Which solvable potential comes closest to a sum of two powers?

In the continuum in three dimensions, H = −∇² + V(r) (ħ = 1, mass ½), with V(r) = r − 0.2/r^(3/2). With n radial nodes, bound the levels (n = 0, ℓ = 3), (n = 2, ℓ = 1), (n = 3, ℓ = 0) and (n = 2, ℓ = 3) by pointwise comparison with solvable potentials. Errors, in brackets, are relative to the kinetic energy.

Bounds are rounded outwards (lower ones down, upper ones up). Errors and the gap come from the printed numbers.

Let U be V plus the centrifugal term. If U − W ≥ c everywhere, min–max puts each level above c plus W's level, and U − W ≤ c puts it below. Each c is proved in interval arithmetic, for rounded parameters. Only some of the forms tried are listed. On each side the last is the best, leaving aside any that barely improves on a simpler one. Errors are measured from the middle of the node count's interval.

For n = 0, ℓ = 3, U = r − 0.2/r^(3/2) + 12/r², and a validated node count gives 5.0137 < E < 5.0138, with a kinetic energy near 1.70.
- The Kratzer form, W = s(s − 1)/r² − b/r, has the level −b²/(2n + 2s)². With s = 3.99 and b = 10.1: W = 11.9301/r² − 10.1/r and U − W ≥ 6.327, tightest at r ≈ 3.2. Adding −(10.1/7.98)² ≈ −1.602 gives E ≥ 4.72 (17%).
- The Pöschl–Teller form, W = α²s(s − 1)/sinh²(αr) − α²b(b + 1) sech²(αr), has the level −α²(b − s − 2n)² if b > s + 2n. With α = 0.16, s = 3.75 and b = 16.9: W = 0.264/sinh²(0.16r) − 7.744256 sech²(0.16r) and U − W ≥ 9.4304, tightest at r ≈ 2.4. Adding −(0.16·13.15)² ≈ −4.4268 gives E ≥ 5.003 (0.63%).
- The oscillator form, W = s(s − 1)/r² + b²r², has the level b(4n + 2s + 1). With s = 4 and b = 0.384: W = 12/r² + 0.147456r² and U − W ≤ 1.664, tightest at r ≈ 3.4. Adding 0.384·9 ≈ 3.456 gives E ≤ 5.12 (6.3%).
- The trigonometric Rosen–Morse form, W = s(s − 1)α²/sin²(αr) − bα cot(αr), has the level −b²/(2n + 2s)² + α²(n + s)² inside a wall at π/α. With α = 0.31, s = 4.99 and b = 10.1: W = 1.91336061/sin²(0.31r) − 3.131 cot(0.31r) and U − W ≤ 3.6615, tightest at r ≈ 2.3 and 4.1. Adding 1.5469² − (10.1/9.98)² ≈ 1.3687 gives E ≤ 5.031 (1.0%).
- From above, the search found no gain from moving s away from 4 in the oscillator form.
The gap is 1.6%. This is how far the two best curves lie from U:
r | 1.8 | 2.5 | 3.3 | 4.2 | 5.3
probability inside r | 2% | 16% | 50% | 84% | 98%
Pöschl–Teller, below | 0.0300 | 0.0005 | 0.0057 | 0.0049 | 0.0469
trigonometric Rosen–Morse, above | 0.0490 | 0.0033 | 0.0083 | 0.0005 | 0.1005

For n = 2, ℓ = 1, U = r − 0.2/r^(3/2) + 2/r², and a validated node count gives 6.1549 < E < 6.1550, with a kinetic energy near 2.10.
- Kratzer, with s = 1.99 and b = 10.1: W = 1.9701/r² − 10.1/r and U − W ≥ 6.323, tightest at r ≈ 3.2. Adding −(10.1/7.98)² ≈ −1.602 gives E ≥ 4.72 (68%).
- Pöschl–Teller, with α = 0.17, s = 1.82 and b = 16.4: W = 0.04313036/sinh²(0.17r) − 8.246904 sech²(0.17r) and U − W ≥ 9.3222, tightest at r ≈ 1.1 and 5.1. Adding −(0.17·10.58)² ≈ −3.2350 gives E ≥ 6.087 (3.2%).
- Oscillator, with s = 2 and b = 0.34: W = 2/r² + 0.1156r² and U − W ≤ 2.141, tightest at r ≈ 4.4. Adding 0.34·13 ≈ 4.420 gives E ≤ 6.57 (20%).
- Trigonometric Rosen–Morse, with α = 0.33, s = 3.03 and b = 7.92: W = 0.66983301/sin²(0.33r) − 2.6136 cot(0.33r) and U − W ≤ 4.193, tightest at r ≈ 1.3 and 5.3. Adding 1.6599² − (7.92/10.06)² ≈ 2.135 gives E ≤ 6.33 (8.3%).

For n = 3, ℓ = 0, U = r − 0.2/r^(3/2), and a validated node count gives 6.700 < E < 6.701, with a kinetic energy near 2.31.
- Pöschl–Teller, with α = 0.18, s = 0.82 and b = 16: W = −0.00478224/sinh²(0.18r) − 8.8128 sech²(0.18r) and U − W ≥ 9.244, tightest at r ≈ 0.49 and 5.6. Adding −(0.18·9.18)² ≈ −2.730 gives E ≥ 6.51 (8.2%).
- Oscillator, with s = 1 and b = 0.321: W = 0.103041r² and U − W ≤ 2.408, tightest at r ≈ 4.9. Adding 0.321·15 ≈ 4.815 gives E ≤ 7.23 (23%).
- Trigonometric Rosen–Morse, with α = 0.34, s = 2.1 and b = 6.34: W = 0.267036/sin²(0.34r) − 2.1556 cot(0.34r) and U − W ≤ 4.56, tightest at r ≈ 0.84 and 5.9. Adding 1.734² − (6.34/10.2)² ≈ 2.6204 gives E ≤ 7.19 (21%).

For n = 2, ℓ = 3, U = r − 0.2/r^(3/2) + 12/r², and a validated node count gives 7.4756 < E < 7.4757, with a kinetic energy near 2.52.
- Kratzer, with s = 3.99 and b = 17.3: W = 11.9301/r² − 17.3/r and U − W ≥ 8.299, tightest at r ≈ 4.1. Adding −(17.3/11.98)² ≈ −2.085 gives E ≥ 6.21 (50%).
- Pöschl–Teller, with α = 0.13, s = 3.76 and b = 24.1: W = 0.17538144/sinh²(0.13r) − 10.222979 sech²(0.13r) and U − W ≥ 11.9504, tightest at r ≈ 2.0 and 6.1. Adding −(0.13·16.34)² ≈ −4.5122 gives E ≥ 7.438 (1.5%).
- Oscillator, with s = 4 and b = 0.309: W = 12/r² + 0.095481r² and U − W ≤ 2.602, tightest at r ≈ 5.2. Adding 0.309·17 ≈ 5.253 gives E ≤ 7.86 (15%).
- Trigonometric Rosen–Morse, with α = 0.25, s = 5.43 and b = 14.6: W = 1.50343125/sin²(0.25r) − 3.65 cot(0.25r) and U − W ≤ 5.0724, tightest at r ≈ 2.1 and 6.2. Adding 1.8575² − (14.6/14.86)² ≈ 2.4850 gives E ≤ 7.558 (3.3%).

By these comparisons, the step from (n = 0, ℓ = 3) up to (n = 2, ℓ = 1) is between 1.05 and 1.33, which proves their order.